An electron in a hard sphere with an electric field and a magnetic field

In atomic units and without spin, H = ½(p + A)² + 10z, with A = 4(−y, x, 0), in the continuum ball r < 1, with ψ = 0 at its wall. Enclose E, the lowest level with L_z = 0. Levels are counted within that sector.

Bounds are rounded outwards (lower ones and floors down, upper ones up). Gaps come from the printed numbers.

Split off U = 10z + 8(x² + y²), which is at least −10 in the ball. The rest, including 4L_z, separates, and local energies bound its first levels:
level | orbital | at least | with U = −10
1 | 1s | 4.93 | −5.07
2 | 2p | 10.09 | 0.09
3 | 3d | 16.60 | 6.60
4 | 2s | 19.73 | 9.73
5 | 4f | 24.41 | 14.41

Try f = (1 − r)Y(0, 0), where Y(ℓ, m) are normalized spherical harmonics with Condon–Shortley signs.
  zY(0, 0) = r[(√3/3)Y(1, 0)], and ⟨r⟩ = 1/2.
  (x² + y²)Y(0, 0) = r²[(2/3)Y(0, 0) − (2√5/15)Y(2, 0)], and ⟨r²⟩ = 2/7.
With ⟨½p²⟩ = 5, E ≤ 5 + 32/21 ≤ 6.53, and the variance is 17.03. Temple's bound E ≥ ⟨H⟩ − variance/(ρ − ⟨H⟩) needs a floor ρ under level 2 but above ⟨H⟩, and 0.09 is too low.

To raise it, replace U by sU − 10(1 − s), so that every level rises with s. A floor ρ for one level then stays valid at larger s. There, each negative root of (H − ρ)v = μ(H − ρ)²v in a basis gives a floor ρ + 1/μ for one of the levels below (Lehmann). With 105 polynomials, and each s chosen beforehand from their Ritz values:
s | floor used | new floors, from level 1 | seconds, given the matrices
0.35 | 14.41 for level 5 | −1.28, 4.00, 10.66, 13.79 | 0.004
0.6 | 13.79 for level 4 | 1.13, 6.79, 13.54 | 0.005
1 | 13.54 for level 3 | 4.57, 11.17 | 0.004
With ρ = 11.17 as the floor for level 2, the single function f gives E ≥ 6.524 − 17.03/4.646 ≥ 2.8. Two orthogonal functions, each normalized, do better:
function | row of H | row of H² | coefficient
(1 − r)Y(0, 0) | 6.52, 3.09 | 59.59, 56.84 | 5
r(1 − r)Y(1, 0) | 3.09, 11.83 | 56.84, 200.10 | −1
That mixture has ⟨H⟩ ≈ 143.93/26 ≈ 5.54, ⟨H²⟩ ≈ 1121.45/26 ≈ 43.13 and variance 12.4, so 3.3 ≤ E ≤ 5.6.

Lehmann's lower bound is Temple's for the best mixture. Here it and Ritz's upper bound use polynomials in r, x, y and z that vanish at the wall, and Δ ≈ 6.60 is the distance to level 2.
degree | functions | Lehmann from 11.17 | Ritz | gap/Δ | seconds, given the matrices
1 | 1 | 2.8 | 6.6 | 0.58 | 0.003
2 | 3 | 3.4 | 5.2 | 0.27 | 0.003
3 | 6 | 4.45 | 4.68 | 0.035 | 0.003
4 | 10 | 4.564 | 4.588 | 0.0036 | 0.003
5 | 15 | 4.5730 | 4.5753 | 3.5e-4 | 0.003
7 | 28 | 4.574039 | 4.574063 | 3.6e-6 | 0.004
9 | 45 | 4.57405754 | 4.57405791 | 5.6e-8 | 0.004
The first floor, 0.09, is below E itself.

The best function has ⟨z⟩ ≈ −0.314 (f has 0) and ⟨x² + y²⟩ ≈ 0.147 (f has 0.190), and its largest weights are 0.73598 on Y(0, 0), 0.23118 on Y(1, 0), 0.03037 on Y(2, 0), 0.00234 on Y(3, 0) and 1.3e-4 on Y(4, 0) (uncertified).

Scaling the applied fields:
factor | steps in s | level 2's floor before | after | lower | upper
0.1 | 1 | 9.09 | 10.10 | 4.9316 | 4.9317
0.3 | 1 | 7.09 | 10.19 | 4.9063 | 4.9064
0.7 | 2 | 3.09 | 10.64 | 4.7679 | 4.7680
1 | 3 | 0.09 | 11.17 | 4.5740 | 4.5741
1.3 | 4 | −2.91 | 11.78 | 4.2983 | 4.2984